Using the spin of an open shell in a 2-RDM bound: 3 electrons in 6 orbitals of CSe⁺ at 2.25 Å

CSe⁺, with its nuclei 2.25 Å apart along z. We keep 3 electrons in 6 localized ROHF/def2-TZVP orbitals of the doublet, and freeze the other 36. Filled in the mean field: 1 = π(C–Se). Half filled: 2 = σ(C–Se). Empty: 3 = π*(C–Se), 4 = σ*(C–Se), 5 = outer π(C–Se), 6 = outer d(Se). Outer orbitals lie beyond the valence shells.

H = Σ h_pq E_pq + ½ Σ (pq|rs)(E_pq E_rs − δ_qr E_ps), where E_pq = a_p†a_q + b_p†b_q, and a and b annihilate up and down electrons. Our bounds are for this finite model, defined by these rounded integrals, with h_pq = h_qp, (pq|rs) = (qp|rs) = (rs|pq) and all others zero. Repulsion integrals under 5 were replaced by their mean field. All energies are in millihartree.
h11 = −1289, h22 = −1397, h33 = −1268, h44 = −1169, h55 = −582, h66 = −612, h13 = −46, h15 = 108, h24 = 52, h26 = −19, h35 = 22, h46 = 18
(11|11) = 377, (11|22) = 290, (11|33) = 302, (11|44) = 354, (11|55) = 285, (11|66) = 377, (22|22) = 544, (22|33) = 470, (22|44) = 341, (22|55) = 284, (22|66) = 264, (33|33) = 502, (33|44) = 323, (33|55) = 287, (33|66) = 267, (44|44) = 404, (44|55) = 287, (44|66) = 355, (55|55) = 257, (55|66) = 278, (66|66) = 399
(12|12) = 10, (13|13) = 82, (14|14) = 20, (15|15) = 36, (16|16) = 70, (23|23) = 27, (24|24) = 75, (25|25) = 10, (26|26) = 12, (34|34) = 14, (35|35) = 23, (36|36) = 16, (45|45) = 20, (46|46) = 24, (56|56) = 9
(11|13) = −43, (11|15) = −55, (11|24) = −29, (11|26) = 10, (11|46) = −7, (22|13) = 94, (22|15) = −53, (22|24) = 106, (22|26) = −21, (22|35) = −38, (22|46) = −37, (33|13) = 103, (33|15) = −50, (33|24) = 86, (33|26) = −17, (33|35) = −42, (33|46) = −30, (44|13) = −19, (44|15) = −60, (44|24) = −22, (44|26) = 5, (44|35) = −16, (44|46) = −17, (55|15) = −38, (55|26) = 5, (55|46) = −14, (66|13) = −63, (66|15) = −50, (66|24) = −45, (66|26) = 15, (66|46) = −6
(12|14) = −6, (12|23) = 9, (12|34) = 7, (13|24) = 62, (13|26) = −12, (13|35) = −18, (13|46) = −14, (14|16) = 10, (14|34) = −5, (14|36) = −5, (14|45) = −11, (15|46) = 10, (16|23) = −5, (16|25) = 11, (16|34) = −6, (16|36) = −29, (16|45) = −20, (23|34) = 5, (24|26) = −14, (24|35) = −18, (24|46) = −12, (25|34) = −6, (25|45) = −6, (26|35) = 6, (26|46) = −7, (36|45) = 11

How cheaply can we narrow the window on the energy E of the lowest doublet, and how much comes from its spin alone? The variational 2-RDM (two-electron reduced density matrix) lower bound, or bootstrap, is a semidefinite program. Its unknowns are the one- and two-body moments (expectation values), and it minimizes ⟨H⟩ under conditions that the true state meets. The moments that it finds, the minimizer, need not be those of any state. They can be taken real, and averaged over spin rotations and the changes of orbitals' signs that leave H unchanged. For an open shell, averaging over rotations makes the program smaller but the bound weaker. We start with the sum rules ⟨N⟩ = 3, ⟨E_pq N⟩ = 3⟨E_pq⟩ and ⟨S²⟩ = ¾, and with ⟨O†O⟩ ≥ 0 for every O that removes two electrons (the P condition), adds two (Q) or moves one (G). Our plan from the start is to take the state with Sz = S in place of the average over rotations. In the first step we compare that with some cheap conditions, and then we set a target for the gap. At each later step we try further conditions, going on to larger ones, up to a limit, if none gains much. We shortlist them by their results, and from that list keep the cheapest that meets the target, or else the cheapest that gains at least three quarters as much as the best.

For orbital 1, say, α1 = a1†a1, β1 = b1†b1, α1′ = 1 − α1, n1 = E11, q1 = n1 − 1, S1 is its spin, and s1 projects on single occupation. A configuration lists the number of electrons in each orbital. The upper bound comes from a truncated configuration-interaction (CI) trial state, here CI in the configurations 120000, 110100, 021000, 001200, 100200, 011100, 102000 and 010011, at −3116.35. Its main configurations, with their weights rounded down, are 120000 70.0%, 110100 26.1%, 001200 1.1%, 021000 1.1%, 100200 0.60%, 011100 0.57%. We build several such states with the help of full CI, which is affordable here, and pick one with a small error. Full CI also guides the search, by showing how much is left to gain. Numbers are computed in floating point unless they are called proved. Proved bounds are rounded outwards. Unproved energies and gains can be off by 1 in their last digit, as we round them so that they add up. Working uses the printed numbers, an expectation value given without working uses the unrounded moments, and a 0 may be a small number rounded.

Step 1. P, Q and G give −3122.61, which leaves a gap of 6.26. We show a few of the moments, rounded, in units of 10⁻⁵. We mostly pick ones that differ a lot from the trial state's, or that a test below depends on.
moment | meaning | trial state | minimizer
n4 | electrons in σ*(C–Se) | 30177 | 30384
q1 | excess electrons in π(C–Se) | −2848 | 977
S1·S2 | spin correlation of π(C–Se) and σ(C–Se) | −3074 | −7351
S1·S3 | spin correlation of π(C–Se) and π*(C–Se) | 0 | −2477
S1·S4 | spin correlation of π(C–Se) and σ*(C–Se) | 2649 | 6723
E31 | an electron from π(C–Se) to π*(C–Se) | −6140 | −2795
E31E42 | electrons from π(C–Se) to π*(C–Se) and from σ(C–Se) to σ*(C–Se) | −16117 | −22608
Against the trial state, the minimizer changes the terms of H that move no electrons by +2.2. Among the others, it saves most on moving two electrons from π(C–Se) and σ(C–Se) to π*(C–Se) and σ*(C–Se) (−8.0), then an electron from π(C–Se) to π*(C–Se) (−6.5), then a pair from π(C–Se) to π*(C–Se) (−2.5).

In this step we search separately for inequalities that involve the total spin, and reserve up to two numbered tests for them, even if other kinds of test promise more. To find the other numbered tests, we scan thousands of simple inequalities and equations at the minimizer, and pick a few that it breaks, favouring short ones with a large estimated gain. For contrast, we sometimes add one that it meets.

(1) While outer d(Se) holds one electron, the other orbitals have spin 0 or 1, to make ½ in all. Then S6·S = ½(S² + S6² − (S − S6)²) is ¾ or −¼. So S6·S ≥ −¼ s6.
⟨S6·S⟩ = ⟨¾ s6 + S1·S6 + S2·S6 + S3·S6 + S4·S6 + S5·S6⟩ = ¾(39) + (−7) + (−14) + (−10) + (−1) + 9 = 6.25
⟨¼ s6 + S6·S⟩ = ¼(39) + 6.25 = 16, so it holds. The trial state gives 37.

(2) W = 3 S2·S4 − 5 S1·S4 vanishes unless σ*(C–Se) has an unpaired electron. If only orbital 2 has one too, W ≥ −9/4, and if only 1 has, W ≥ −5/4. If both have, W is −½ in the quartet and −3 or 4 in the doublets. So W ≥ −3 s4.
⟨3 s4 + 3 S2·S4 − 5 S1·S4⟩ = 3(27926) + 3(−18785) − 5(6723) = −6192, which is impossible. The trial state gives 8245. Mixing in 6192/14437 ≈ 43% of the trial state would repair it, so alone it can close at most that much of the gap.

Erdahl's T1 condition is ⟨O†O + OO†⟩ ≥ 0 for any sum O of products of three annihilators. The three-body terms cancel. T2 is like T1, but for products of a creator followed by two annihilators. T2′ extends T2 by letting each of its two squares add its own single annihilators, on any of the same orbitals, to O. Braces limit O to some orbitals. Three sets in braces give the orbitals for each of O's three factors. Doublet or quartet limits O to that spin.
A condition's cost is its number of Lagrange multipliers: one for an equation or inequality, and r(r + 1)/2 for each spin block with r rows, which makes 2034 for P, Q and G. Its least eigenvalue is that of its matrix at the current minimizer, in the moments' units, with a row for each distinct product of operators. Its gain is the rise in the bound when we add it and solve again.
Instead of averaging over rotations, we can take the member |ψ⟩ of the multiplet with Sz = S. Its up and down moments are then separate unknowns, the sum rules say that N↑ − 2, N↓ − 1 and S₊ = Σ a_p†b_p annihilate it, and each block has one change in Sz instead of one spin.
To search for good orbitals for a type of condition, we estimate the gains of many choices, solve with up to three of the most promising, and list the best. Other candidates may just take the orbitals of a numbered test. In all we solve with 12 conditions, and list 8.
condition | cost | least eigenvalue | gain
(2) alone | 1 | – | 0.25
(1) for every choice of orbitals | 6 | – | 0.00
T2 on {1,2} | 39 | 1034 | 0.00
(2) for every choice of orbitals | 120 | – | 0.25
quartet T2 on {2,3,4}†{1,3,4}{2,3,4} | 171 | −875 | 0.73
T1 on {2,4}{1,2,3}{1,3,4} | 181 | −1709 | 1.20
T2′ on {1,2,4} | 606 | −1559 | 0.76
P, Q and G for Sz = S | 5772 | – | 3.24
Taking Sz = S gains most in this table, but we put a low cap on the others' cost. Adding all of T1 instead would gain 1.29 at a cost of 2695. As planned, we take Sz = S from now on, and the gap falls to 3.02. We set a target of 1.

Step 2. The unit is now 10⁻⁴.
moment | meaning | trial state | minimizer
q2 | excess electrons in σ(C–Se) | 6898 | 6680
s1 | π(C–Se) singly occupied | 9715 | 9535
α1 − β1 | spin density of π(C–Se) | 9659 | 9410
α2 − β2 | spin density of σ(C–Se) | −330 | −193
E31E42 | electrons from π(C–Se) to π*(C–Se) and from σ(C–Se) to σ*(C–Se) | −1612 | −2159

The negative eigenvalues of the whole T1 matrix, over spin orbitals, add up to −329 in those units, with most weight on products of the orbitals 223 (30%), 144 (20%), 123 (8%) and 134 (7%). Those of T2 add up to −2125, led by 4†23 (13%), 2†14 (13%), 4†24 (5%) and 1†22 (5%).

(3) In a doublet, the spins of σ(C–Se) and σ*(C–Se) are correlated equally along every axis, since 3 S2z S4z − S2·S4 has spin 2, which can't couple ½ to ½.
⟨3 S2z S4z − S2·S4⟩ = ⟨½ α2α4 − ½ β2α4 − ½ α2β4 + a2†b4†b2a4 + ½ β2β4⟩ = ½(13) − ½(1552) − ½(1199) + 1359 + ½(0) = −10, which is impossible.

(4) This tests the amplitude for moving an electron from π(C–Se) to π*(C–Se) with the T2 operators u = b2†a1a4, v = b4†a1a4 and w = b2†a3a4, writing (u,v) for ⟨u†v + vu†⟩.
(u,u) = ⟨α1β2′α4 + α1′β2α4′⟩ = ⟨β2 − α1β2 + α1α4 − β2α4⟩ = 8436 − 8296 + 1484 − 1552 = 72
(v,v) = ⟨α1α4β4′ + α1′α4′β4⟩ = ⟨β4 + α1α4 − α1β4 − α4β4⟩ = 1336 + 1484 − 1125 − 134 = 1561
(w,w) = ⟨β2′α3α4 + β2α3′α4′⟩ = ⟨β2 − β2α3 − β2α4 + α3α4⟩ = 8436 − 138 − 1552 + 242 = 6988
(u,v) = ⟨b4†b2 − b4†b2α1 − b4†b2α4⟩ = −2382 − (−2405) − 277 = −254
(u,w) = ⟨−a3†a1β2 + a3†a1α4⟩ = −(−585) + 176 = 761
(v,w) = ⟨−a3†b4†b2a1⟩ = 1119
For O = 7u + 2v − w, (O,O) = 49(72) + 4(1561) + 6988 + 28(−254) − 14(761) − 4(1119) = −5482, which is impossible. The trial state gives 264.

We can ask that a few orbitals have a positive reduced density matrix, with only the electron numbers and spins that the other orbitals can complete. Its higher moments are new unknowns, shared with any other condition on those orbitals. Spin-resolved P, Q and G count only the part of O|ψ⟩ whose spin equals its Sz = M ≥ 0. With O′ = [S₊, O] and O″ = [S₊, O′], its squared norm is ⟨O†O⟩ − ⟨O′†O′⟩/(2M + 2) + ⟨O″†O″⟩/(2(2M + 2)(2M + 3)). The quadrupole sum rules say that all two-body operators of spin 2 have zero expectation in a doublet.
We solve with 14 conditions, and list 11.
condition | cost | least eigenvalue | gain
(4) alone | 1 | – | 0.54
T1 on {2,3,4} | 92 | −55 | 0.20
T2 on {1,3} | 116 | −9.6 | 0.02
quadrupole sum rules | 120 | – | 0.20
T2′ on {1}†{2,4}{2,4} | 134 | −34 | 0.04
T2 on {2,4}†{4}{1,3} | 176 | −106 | 0.67
T2′ on {1,3} | 216 | −9.6 | 0.02
density matrices of {1,2,3}, {1,2,4} and {2,3,4} | 300 | – | 0.73
spin-resolved Q | 786 | 4.8 | 0.00
spin-resolved P | 786 | 0 | 0.00
spin-resolved G | 3294 | −28 | 0.15
We keep T2 on {2,4}†{4}{1,3}, and the gap falls to 2.35.

Step 3.
moment | meaning | trial state | minimizer
s1 | π(C–Se) singly occupied | 9715 | 9434
q2n4 | excess electrons in σ(C–Se) times electrons in σ*(C–Se) | −346 | −406
α1 − β1 | spin density of π(C–Se) | 9659 | 9256
α2 − β2 | spin density of σ(C–Se) | −330 | −51
E31E42 | electrons from π(C–Se) to π*(C–Se) and from σ(C–Se) to σ*(C–Se) | −1612 | −2077

The negative eigenvalues of T1 add up to −203, led by 123 (17%), 124 (12%), 244 (11%) and 113 (10%). Those of T2 add up to −1551, led by 4†23 (6%), 1†24 (5%), 4†24 (5%) and 4†13 (5%).

(5) X = α2 + α4 − β1 takes integer values, so X(X − 1) ≥ 0.
⟨½X(X − 1)⟩ = ⟨β1 − β1α2 − β1α4 + α2α4⟩ = 315 − 283 − 63 + 9 = −22, which is impossible. The trial state gives 4.1.

We solve with 14 conditions, and list 10.
condition | cost | least eigenvalue | gain
T1 on {1,2,3} | 92 | −22 | 0.04
density matrix of {1,2,4} | 100 | – | 0.21
T2 on {1,3} | 116 | −3.5 | 0.00
quadrupole sum rules | 120 | – | 0.17
T2′ on {1,3}†{2}{4} | 216 | −23 | 0.04
T2′ on {1,3} | 216 | −3.5 | 0.00
density matrices of {1,2,3}, {1,2,4} and {2,3,4} | 300 | – | 0.41
spin-resolved P | 786 | 0 | 0.00
spin-resolved Q | 786 | 7.4 | 0.00
spin-resolved G | 3294 | −32 | 0.18
We keep the density matrices of {1,2,3}, {1,2,4} and {2,3,4}, and the gap falls to 1.94.

Step 4.
moment | meaning | trial state | minimizer
n3 | electrons in π*(C–Se) | 361 | 506
s1 | π(C–Se) singly occupied | 9715 | 9524
α1 − β1 | spin density of π(C–Se) | 9659 | 9400
α2 − β2 | spin density of σ(C–Se) | −330 | −152
E31E42 | electrons from π(C–Se) to π*(C–Se) and from σ(C–Se) to σ*(C–Se) | −1612 | −1908
Against the trial state, the minimizer changes the terms of H that move no electrons by +2.44. Among the others, it saves most on moving two electrons from π(C–Se) and σ(C–Se) to π*(C–Se) and σ*(C–Se) (−3.67), then an electron from π(C–Se) to π*(C–Se) (−1.22).

The negative eigenvalues of T1 add up to −99, led by 124 (20%), 123 (16%), 144 (12%) and 134 (9%). Those of T2 add up to −674, led by 4†24 (7%), 4†23 (6%), 2†14 (5%) and 2†24 (5%).

(6) In a doublet, the spins of π*(C–Se) and σ*(C–Se) are correlated equally along every axis, since S3·S4 − 3 S3z S4z has spin 2, which can't couple ½ to ½.
⟨S3·S4 − 3 S3z S4z⟩ = ⟨−½ α3α4 + ½ β3α4 + ½ α3β4 − a3†b4†b3a4 − ½ β3β4⟩ = −½(167) + ½(32) + ½(156) − 17 − ½(0) = −6.5, which is impossible.

We solve with 17 conditions, and list 12.
condition | cost | least eigenvalue | gain
T1 on {1,2,3} | 92 | 4.2 | 0.00
density matrix of {2,5,6} | 100 | – | 0.01
density matrix of {1,2,4} | 100 | – | 0.00
T2 on {1,2} | 116 | 165 | 0.00
quadrupole sum rules | 120 | – | 0.15
density matrices of {1,4,6}, {1,5,6} and {2,5,6} | 300 | – | 0.02
T1 on {1,2,3,4} | 620 | −27 | 0.45
spin-resolved P | 786 | 0 | 0.00
spin-resolved Q | 786 | 3.9 | 0.00
T2′ on {2,4}†{1,3}{2,4} | 1128 | −31 | 0.41
T2 on {1,4,6} | 1422 | −0.32 | 0.00
spin-resolved G | 3294 | −8.2 | 0.12
The last addition has cut the gain of the density matrix of {1,2,4} from 0.21 to 0.00. We keep T1 on {1,2,3,4}, and the gap falls to 1.49.

Step 5. The unit is now 10⁻⁵.
moment | meaning | trial state | minimizer
s1 | π(C–Se) singly occupied | 97152 | 95527
α1 − β1 | spin density of π(C–Se) | 96586 | 94427
α2 − β2 | spin density of σ(C–Se) | −3295 | −1621
E31E42 | electrons from π(C–Se) to π*(C–Se) and from σ(C–Se) to σ*(C–Se) | −16117 | −17578
E41E54 | electrons from π(C–Se) to σ*(C–Se) and from σ*(C–Se) to outer π(C–Se) | 0 | 496

The negative eigenvalues of T1 add up to −224, led by 124 (19%), 123 (19%), 144 (10%) and 224 (9%). Those of T2 add up to −4199, led by 4†24 (6%), 2†14 (5%), 4†23 (4%) and 2†24 (4%).

(7) This tests the amplitude for moving an electron from π(C–Se) to outer π(C–Se) with the T2 operators u = b5†a1a6, v = b6†a2a6, w = b6†a1a5 and x = b4†a4a6.
(u,u) = ⟨α1β5′α6 + α1′β5α6′⟩ = ⟨β5 − α1β5 + α1α6 − β5α6⟩ = 45 − 9 + 5 − 25 = 16
(v,v) = ⟨α2α6β6′ + α2′α6′β6⟩ = ⟨β6 + α2α6 − α2β6 − α6β6⟩ = 45 + 11 − 21 − 20 = 15
(w,w) = ⟨α1α5β6′ + α1′α5′β6⟩ = ⟨β6 + α1α5 − α1β6 − α5β6⟩ = 45 + 2 − 31 − 5 = 11
(x,x) = ⟨α4β4′α6 + α4′β4α6′⟩ = ⟨β4 − α4β4 + α4α6 − β4α6⟩ = 12848 − 1563 + 14 − 5 = 11294
(u,v) = ⟨−a1†b6†b5a2⟩ = 13
(u,w) = ⟨−a6†b6†b5a5⟩ = −14
(u,x) = ⟨−a4†b5†b4a1⟩ = −267
(v,w) = ⟨a2†a6†a5a1⟩ = 0
(v,x) = ⟨−a4†b6†b4a2⟩ = 223
(w,x) = 0
For O = 20u − 17v + 11w + x, (O,O) = 400(16) + 289(15) + 121(11) + 11294 − 680(13) + 440(−14) + 40(−267) − 374(0) − 34(223) + 22(0) = −9902, which is impossible. The trial state gives 15302. So alone it can close at most 9902/25204 ≈ 39% of the gap.

(8) In a doublet, the spins of π(C–Se) and σ(C–Se) are correlated equally along every axis, since S1·S2 − 3 S1z S2z has spin 2, which can't couple ½ to ½.
⟨S1·S2 − 3 S1z S2z⟩ = ⟨−½ α1α2 + ½ β1α2 + ½ α1β2 − a1†b2†b1a2 − ½ β1β2⟩ = −½(80607) + ½(1539) + ½(82946) − 2005 − ½(0) = −66, which is impossible.

We solve with 22 conditions, and list 12. From a long list like this one we also drop some at random, but never the best of all.
condition | cost | least eigenvalue | gain
(7) alone | 1 | – | 0.02
density matrix of {2,5,6} | 100 | – | 0.02
quadrupole sum rules | 120 | – | 0.25
density matrices of {1,2,6}, {1,4,6}, {1,5,6} and {2,5,6} | 400 | – | 0.06
spin-resolved P | 786 | 0 | 0.00
spin-resolved Q | 786 | 104 | 0.00
T2′ on {1,2,3,4}†{4}{2,3,4} | 1404 | −47 | 0.06
T2 on {1,5,6} | 1422 | −5.3 | 0.01
spin-resolved G | 3294 | −46 | 0.09
T2 on {2,4}†{1,3,5}{2,4,6} | 3312 | −121 | 0.22
T2′ on {1,2,3,4}†{1,2,3}{1,3,4} | 8432 | −271 | 0.63
all of T1 | 8610 | −80 | 0.20
The last addition has raised the gain of the quadrupole sum rules from 0.15 to 0.25. We keep T2′ on {1,2,3,4}†{1,2,3}{1,3,4}, and the gap falls to 0.86.

That meets the target. All three spin-resolved conditions and the quadrupole sum rules, in place of our additions, would leave 2.77. Leaving out each addition in turn would lose 0.00, 0.00, 0.00 and 0.63. So T1 on {1,2,3,4}, the costliest that the target can spare, could now be dropped, which would save 620 and leave a gap of 0.86. For comparison, P, Q and G for Sz = S would leave 1.64 with all of T1 at a cost of 8610, or 0.65 with all of T2′ at a cost of 109632.

For the conditions that we kept, the Lagrange multipliers write H as a constant plus terms with nonnegative expectation values (a sum-of-squares certificate, too long to print). Rounding them and the trial state, checking in exact arithmetic and rounding the result outwards proves −3117.22 ≤ E ≤ −3116.35.
Evaluating the certificate in the trial state shows where the remaining gap is, rounded so as to add up: 0.37 in P, 0.42 in G, 0.01 in the density matrices of {1,2,3}, {1,2,4} and {2,3,4} and 0.06 in T2′ on {1,2,3,4}†{1,2,3}{1,3,4}. The other conditions have under 0.01 each. Full CI gives −3117.00, so 0.65 of the gap is the trial state's own error.